The spectral gap from a supersymmetric partner

(a) On the line let W = −(1/2)e^(−2x) − (1/2)e^(−x) + 3 and H₋ = −d²/dx² + W² − W′. Bound the gap Δ above its ground state.
(b) As in (a), with W = −(3/2)e^(−2x) − (1/2)e^(−x) + 3.
(c) As in (a), with W = −3e^(−2x) − (1/2)e^(−x) + 3.

Bounds are rounded outwards (lower ones down, upper ones up). Percentages come from the rounded numbers as printed.

(a) With Q = d/dx + W, H₋ = Q†Q annihilates the normalizable exp(−∫W). QQ† has the same spectrum without that zero, so Δ is the lowest level of H = QQ† = −d²/dx² + V, with V = W² + W′. Put y = e^(−x) > 0, so that y′ = −y and V = y⁴/4 + y³/2 − 7y²/4 − 5y/2 + 9.

The Bakry–Émery bound Δ ≥ inf 2W′ says nothing, as 2W′ = 2y² + y gets down to 0.

For real w(x), integrating ‖ψ′ + wψ‖² by parts gives H = A†A + U, with A = d/dx + w and U = V + w′ − w². As A†A ≥ 0, Δ ≥ inf U, and a number lies under U if the difference can be written with no negative term.

With w = ay², U = (1/4 − a²)y⁴ + y³/2 − (2a + 7/4)y² − 5y/2 + 9, and inf U is largest near a = −0.382. For w = −y²/2,
  w′ = y² and w² = y⁴/4
  U = y³/2 − 3y²/4 − 5y/2 + 9
  U − 99/20 = y³/2 − 3y²/4 − 5y/2 + 81/20 = (1/2)y(y − 2)² + (5/4)(y − 9/5)² ≥ 0
so Δ ≥ 99/20 = 4.95.

With w = by² + a, U = (1/4 − b²)y⁴ + y³/2 − (2ab + 2b + 7/4)y² − 5y/2 + 9 − a², and inf U is largest near a = 0.796 and b = −0.500. For w = 1 − y²/2,
  w′ = y² and w² = y⁴/4 − y² + 1
  U = y³/2 + y²/4 − 5y/2 + 8
  U − 31/5 = y³/2 + y²/4 − 5y/2 + 9/5 = (1/2)y(y − 1)² + (5/4)(y − 6/5)² ≥ 0
so Δ ≥ 31/5 = 6.2.

No orthogonality is needed for an upper bound on the partner. Take ψ = φ = y^(5/2) e^(−9y/4), so that ψ′/φ = 9y/4 − 5/2. Averaging over the normalized φ², ⟨yⁿ⁺¹⟩/⟨yⁿ⟩ = 2(n + 5)/9, so ⟨y⟩ = 10/9, ⟨y²⟩ = 40/27, ⟨y³⟩ = 560/243 and ⟨y⁴⟩ = 8960/2187. Then
  kinetic = ⟨81y²/16 − 45y/4 + 25/4⟩ = 15/2 − 25/2 + 25/4 = 5/4
  potential = ⟨y⁴/4 + y³/2 − 7y²/4 − 5y/2 + 9⟩ = 2240/2187 + 280/243 − 70/27 − 25/9 + 9 = 12698/2187
and Δ ≤ 5/4 + 12698/2187 = 61727/8748 < 7.06.

So 6.20 ≤ Δ ≤ 7.06, a gap of 12% of Δ itself. Numerically (uncertified) Δ ≈ 6.993. On the same scale the lower bounds 4.95 and 6.20 miss it by 29% and 11%, and the upper by 0.96%.

(b) Put y = e^(−x) > 0, so that y′ = −y and V = 9y⁴/4 + 3y³/2 − 23y²/4 − 5y/2 + 9.

The Bakry–Émery bound Δ ≥ inf 2W′ says nothing, as 2W′ = 6y² + y gets down to 0.

With w = ay², U = (9/4 − a²)y⁴ + 3y³/2 − (2a + 23/4)y² − 5y/2 + 9, and inf U is largest near a = −0.962. For w = −y²,
  w′ = 2y² and w² = y⁴
  U = 5y⁴/4 + 3y³/2 − 15y²/4 − 5y/2 + 9
  U − 27/5 = 5y⁴/4 + 3y³/2 − 15y²/4 − 5y/2 + 18/5 = (y − 1)²(5y²/4 + 4y + 2) + (y − 5/4)² + 3/80 ≥ 0
so Δ ≥ 27/5 = 5.4.

With w = by² + a, U = (9/4 − b²)y⁴ + 3y³/2 − (2ab + 2b + 23/4)y² − 5y/2 + 9 − a², and inf U is largest near a = 0.884 and b = −1.50. For w = 1 − 3y²/2,
  w′ = 3y² and w² = 9y⁴/4 − 3y² + 1
  U = 3y³/2 + y²/4 − 5y/2 + 8
  U − 55/8 = 3y³/2 + y²/4 − 5y/2 + 9/8 = (y − 2/3)²(3y/2 + 7/4) + (1/2)(y − 5/6)² ≥ 0
so Δ ≥ 55/8 = 6.875.

Take ψ = φ = y² e^(−3y), so that ψ′/φ = 3y − 2. Averaging over the normalized φ², ⟨yⁿ⁺¹⟩/⟨yⁿ⟩ = (n + 4)/6, so ⟨y⟩ = 2/3, ⟨y²⟩ = 5/9, ⟨y³⟩ = 5/9 and ⟨y⁴⟩ = 35/54. Then
  kinetic = ⟨9y² − 12y + 4⟩ = 5 − 8 + 4 = 1
  potential = ⟨9y⁴/4 + 3y³/2 − 23y²/4 − 5y/2 + 9⟩ = 35/24 + 5/6 − 115/36 − 5/3 + 9 = 463/72
and Δ ≤ 1 + 463/72 = 535/72 < 7.431.

So 6.875 ≤ Δ ≤ 7.431, a gap of 7.6% of Δ itself. Numerically (uncertified) Δ ≈ 7.3628. On the same scale the lower bounds 5.400 and 6.875 miss it by 27% and 6.6%, and the upper by 0.93%.

(c) Put y = e^(−x) > 0, so that y′ = −y and V = 9y⁴ + 3y³ − 47y²/4 − 5y/2 + 9.

The Bakry–Émery bound Δ ≥ inf 2W′ says nothing, as 2W′ = 12y² + y gets down to 0.

With w = ay², U = (9 − a²)y⁴ + 3y³ − (2a + 47/4)y² − 5y/2 + 9, and inf U is largest near a = −1.79. For w = −2y²,
  w′ = 4y² and w² = 4y⁴
  U = 5y⁴ + 3y³ − 31y²/4 − 5y/2 + 9
  U − 11/2 = 5y⁴ + 3y³ − 31y²/4 − 5y/2 + 7/2 = (y − 3/4)²(5y² + 21y/2 + 67/16) + (y − 17/16)² + 1/64 ≥ 0
so Δ ≥ 11/2 = 5.5.

With w = by² + a, U = (9 − b²)y⁴ + 3y³ − (2ab + 2b + 47/4)y² − 5y/2 + 9 − a², and inf U is largest near a = 0.919 and b = −3.00. For w = 1 − 3y²,
  w′ = 6y² and w² = 9y⁴ − 6y² + 1
  U = 3y³ + y²/4 − 5y/2 + 8
  U − 115/16 = 3y³ + y²/4 − 5y/2 + 13/16 = (y − 1/2)²(3y + 13/4) ≥ 0
so Δ ≥ 115/16 > 7.18.

Take ψ = φ = y² e^(−4y), so that ψ′/φ = 4y − 2. Averaging over the normalized φ², ⟨yⁿ⁺¹⟩/⟨yⁿ⟩ = (n + 4)/8, so ⟨y⟩ = 1/2, ⟨y²⟩ = 5/16, ⟨y³⟩ = 15/64 and ⟨y⁴⟩ = 105/512. Then
  kinetic = ⟨16y² − 16y + 4⟩ = 5 − 8 + 4 = 1
  potential = ⟨9y⁴ + 3y³ − 47y²/4 − 5y/2 + 9⟩ = 945/512 + 45/64 − 235/64 − 5/4 + 9 = 3393/512
and Δ ≤ 1 + 3393/512 = 3905/512 < 7.63.

So 7.18 ≤ Δ ≤ 7.63, a gap of 6.0% of Δ itself. Numerically (uncertified) Δ ≈ 7.532. On the same scale the lower bounds 5.50 and 7.18 miss it by 27% and 4.7%, and the upper by 1.3%.